Quantum bond vibrations in a C₂₈H₁₆⁻ skeleton with seven six-membered rings

In a Su–Schrieffer–Heeger model without Coulomb terms, 29 π electrons in all, each of spin ½, move on 28 carbon atoms, bonded along 1–2–3–4–5–6–7–8–9–10–11–12–13–14–15–16–17–18–19–14, 1–20–17, 3–16, 6–15, 7–12, 9–24–23–22–21–10, 21–28–27–26–25–22. The one-electron matrix h has −t on each of the 34 bonds, and each t is the coordinate of its own untruncated oscillator, with the potential (t − 1)²/κ and the quantum ω. In units of an unstrained bond's hopping, κ = 0.4 and ω = 0.1. Enclose the ground energy E, counted from the free oscillators' zero-point energy.

Bounds are rounded outwards (lower ones down, upper ones up), and both terms of a bond's energy are rounded so as to lower it. The tables' gaps come from the printed numbers.

At t = 1, det(x + h) = (x − 1)²(x + 1)²(x²⁴ − 32x²² + 444x²⁰ − 3518x¹⁸ + 17645x¹⁶ − 58669x¹⁴ + 131564x¹² − 198348x¹⁰ + 196534x⁸ − 122123x⁶ + 43745x⁴ − 7713x² + 441). The occupied Hückel levels are −2.596, −2.420, −2.128, −1.844, −1.775, −1.546, −1.372, −1.313, −1.125, −1.000, −1.000, −0.710, −0.677, −0.319, 0.319, the last singly, which give −39.331. A Lewis structure that doubles 1–20, 2–3, 4–5, 6–15, 7–12, 8–9, 10–11, 13–14, 16–17, 18–19, 21–28, 22–25, 23–24, at t = 1.4, gives E ≤ −13·2.4 = −31.2.

At any geometry the electrons' energy is at least −tr|X| + μ, with X = h − μ, and tr|X| ≤ tr(A + XA⁻¹X)/2 for every matrix A > 0. That is quadratic in the t's, so H lies above a set of softened harmonic oscillators. For μ = 0 and a diagonal A, each atom adds −A/2. A bond gains −ct², with c the mean of 1/A on its two atoms, and its ground energy is −c/(1 − κc) + (ω/2)(√(1 − κc) − 1).
A = 2, as in McClelland's bound, gives E ≥ −28·1 − 34(0.625 + 0.0053) = −49.4302. Better, take A = 1.8 on the 16 atoms with two bonds and 2.2 on the twelve atoms with three bonds:
eight bonds of type 2–2: c = 5/9, 1 − κc = 7/9, energy −0.7143 − 0.006
16 bonds of type 2–3: c = 50/99, 1 − κc = 79/99, energy −0.633 − 0.0054
ten bonds of type 3–3: c = 5/11, 1 − κc = 9/11, energy −0.5556 − 0.0048
So E ≥ −(16·1.8 + 12·2.2)/2 − 8·0.7203 − 16·0.6384 − 10·0.5604 = −49.1808.

From above, relaxing the bonds to t = 1 + κp, with p the bond order, moves the levels to −3.16, −2.96, −2.61, −2.28, −2.20, −1.92, −1.69, −1.62, −1.37, −1.27, −1.24, −0.90, −0.87, −0.41, 0.41, at an elastic cost of 4.642. From the unrounded levels, that determinant gives E ≤ −43.966, and mixing in states with one phonon and one electron–hole pair gives E ≤ −44.040 (70 ms). The tables give upper minus lower bound relative to the upper bound's gain over Hückel, here 4.709. The choice A = |X|, with μ at the Fermi level, makes the inequality exact at one geometry, but here μ lies on the half-filled level, so |X| is singular. The first two rows are worked above, and the last bound is a separate certificate with a full matrix A.
A | E ≥ | gap
a number | −49.4302 | 114%
by number of bonds | −49.1808 | 109%
optimized (70 ms) | −44.388 | 7.4%

The optimized A leaves frequencies of 0.64 to 0.90 times ω. Against the determinant it loses 0.422, 22% of that in the potential's minimum and 78% in zero-point energy, while the phonon admixture gains 0.074. Uncertified:
bonds | relaxed t | mean t in the lower bound
1–2, 1–20 | 1.27 | 1.27
2–3, 8–9, 12–13, 13–14, 17–20, 22–25 | 1.23 | 1.23
3–4, 3–16, 14–19, 15–16, 16–17 | 1.21 | 1.21
4–5 | 1.29 | 1.29
5–6 | 1.23 | 1.22
6–7 | 1.18 | 1.18
6–15, 11–12, 21–22 | 1.22 | 1.22
7–8 | 1.26 | 1.26
7–12 | 1.19 | 1.19
9–10, 17–18 | 1.21 | 1.20
9–24, 14–15, 22–23 | 1.20 | 1.20
10–11 | 1.26 | 1.25
10–21 | 1.17 | 1.17
18–19 | 1.30 | 1.30
21–28, 26–27 | 1.24 | 1.24
23–24 | 1.31 | 1.30
25–26 | 1.29 | 1.28
27–28 | 1.28 | 1.28

one change | range of relaxed t | E ≥, optimized A | E ≤ | gap
ω = 0.03 | as above | −44.139 | −43.989 | 3.2%
ω = 0.3 | as above | −44.990 | −44.164 | 17%
ω = 0.5 | as above | −45.534 | −44.266 | 26%
ω = 1 | as above | −46.788 | −44.465 | 45%
κ = 0.1 | 1.04 to 1.07 | −40.636 | −40.510 | 11%
κ = 0.2 | 1.09 to 1.15 | −41.895 | −41.688 | 8.8%
κ = 0.3 | 1.13 to 1.23 | −43.145 | −42.865 | 7.9%
κ = 1.2 | 1.48 to 1.96 | −54.259 | −53.434 | 5.8%
κ = 1.5 | 1.58 to 2.22 | −57.961 | −56.958 | 5.7%